Completing the square for H₇⁶⁺ as a capped trigonal antiprism

Nuclei 1–3 (charge 1) are at height z = 0.75, 0.9 from the z axis, at azimuths 0°, 120° and 240°; nuclei 4–6 (charge 1) are at height z = −0.75, 0.9 from the z axis, at azimuths 60°, 180° and 300°; nucleus 7 (charge 1) is at (0,0,1.65). They are held fixed. An electron in ℝ³, at distances r₁, …, r₇ from them, has H = −½Δ − 1/r₁ − … − 1/r₇ in atomic units. We bound its ground energy E from below by an inequality that holds point by point.

Bounds are rounded outwards (lower ones down, upper ones up), and the proved floor on W also leaves a small margin. Gaps, and the percentages of them closed, come from the printed numbers.

For any real vector field F, ‖∇ψ + Fψ‖² ≥ 0 shows that E is at least the infimum of W = V + ½div F − ½|F|², V being H's potential. With unit vectors uᵢ pointing away from the nuclei, div uᵢ = 2/rᵢ. So F = u₁ + u₂ + u₃ + u₄ + u₅ + u₆ + u₇ cancels V exactly, but reaches |F| = 7 far away and proves only E ≥ −24.5.

The point group C₃v makes the sites within {1–3} and {4–6} equivalent. The distances are
site | to 1 | to 2 | to 3 | to 4 | to 5 | to 6 | to 7
1 | 0 | 1.56 | 1.56 | 1.75 | 2.34 | 1.75 | 1.27
4 | 1.75 | 1.75 | 2.34 | 0 | 1.56 | 1.56 | 2.56
7 | 1.27 | 1.27 | 1.27 | 2.56 | 2.56 | 2.56 | 0

Keep those cusps but let F = Σ fᵢuᵢ weaken with tᵢ = rᵢ/(rᵢ + 1.5). Then V + ½div F = Σ [(fᵢ − Zᵢ)/rᵢ + ½uᵢ·∇fᵢ], Zᵢ being the charges. Tuning the coefficients, and then searching among round ones nearby, gives
f₁ = 1 − 2.5t₁ − 2.4t₁² + 1.4t₁(t₂+t₃) + 1.7t₁(t₄+t₆) − 0.5t₁t₅ + 0.9t₁t₇,
f₄ = 1 − 1.4t₄ − 2.8t₄² + 0.2t₄(t₁+t₂) − 0.6t₄t₃ + 0.9t₄(t₅+t₆) + 0.7t₄t₇,
f₇ = 1 − 1.6t₇ − 2.5t₇² + 0.2t₇(t₁+t₂+t₃),
and the others by symmetry. Far away every t is 1, so Σ fᵢ = 3×2.7 + 3×(−0.9) + (−2.5) = 2.9 and W = −4.205. At some nearer points, in floating point, with W from the two rounded columns before it:
point | all tᵢ | all fᵢ | V + ½div F | ½F² | W
centroid | 0.41 0.41 0.41 0.47 0.47 0.47 0.49 | 0.78 0.78 0.78 0.24 0.24 0.24 −0.25 | −4.766 | 0.074 | −4.840
midway 1–7 | 0.30 0.46 0.46 0.58 0.61 0.58 0.30 | 1.00 0.76 0.76 −0.09 −0.13 −0.09 0.37 | −4.216 | 0.393 | −4.609
midway 1–2 | 0.34 0.34 0.47 0.51 0.56 0.56 0.40 | 0.91 0.91 0.68 0.14 0.01 0.01 0.05 | −4.479 | 0.233 | −4.712
midway 4–5 | 0.56 0.51 0.56 0.34 0.34 0.47 0.62 | 0.68 0.66 0.68 0.55 0.55 0.17 −0.75 | −4.128 | 0.572 | −4.700
midway 1–4 | 0.37 0.48 0.54 0.37 0.54 0.48 0.55 | 0.90 0.72 0.70 0.53 0.03 0.20 −0.48 | −4.097 | 0.538 | −4.635
At a nucleus W stays finite, but can depend on the direction of approach: −4.01 ± 0.55 at 1, −4.38 ± 0.31 at 4 and −4.77 ± 0.01 at 7. The lowest value that a search finds is −4.839, at the distances 1.0, 1.0, 1.0, 1.3, 1.3, 1.3, 1.4 from the nuclei. Points prove nothing between them, so interval arithmetic covers space, up to symmetry, with about 50000 boxes, and proves W ≥ −4.85 in all of them and beyond. Hence E ≥ −4.85.

W is concave in the coefficients, so tuning them is a convex problem. The proved floors below come from unrounded coefficients, tuned with a penalty on their size and a margin far away to spare boxes; the last column is the optimum without those, on sample points and uncertified. If ten million boxes give no proof, the penalty is raised, and the table counts only the last try. Gaps are measured from the top of −4.6398 ≤ E ≤ −4.6373, which 14 Sturmian shells give in 2.1 s.
terms in fᵢ | coefficients | E ≥ | gap/(−E) | boxes | time | optimum
tᵢ | 3 | −6.55 | 41% | 2000 | 0.3 s | −6.49
up to tᵢ² | 6 | −6.34 | 37% | 60000 | 0.3 s | −6.29
up to tᵢ⁴ | 12 | −5.1 | 10% | 50000 | 0.3 s | −5.07
up to tᵢ², tᵢtⱼ | 16 | −4.78 | 3.1% | 200000 | 1.5 s | −4.77
up to tᵢ³, tᵢtⱼ | 19 | −4.709 | 1.5% | 3000000 | 15 s | −4.708
up to tᵢ⁴, tᵢtⱼ, tᵢ²tⱼ, tᵢtⱼ² | 42 | −4.659 | 0.47% | 9000000 | 44 s | −4.653

From the optimum −6.29, two more powers of tᵢ close 74% of the gap, and the products tᵢtⱼ instead close 92%. Leaving out one product and its symmetric partners lowers the optimum −4.77 to −4.80 for t₁t₄ (1.75 apart), but widens the fourth row's optimal gap by under a fifth for t₁t₂ (1.56 apart), t₁t₅ (2.34 apart), t₁t₇ (1.27 apart), t₄t₅ (1.56 apart) or t₄t₇ (2.56 apart).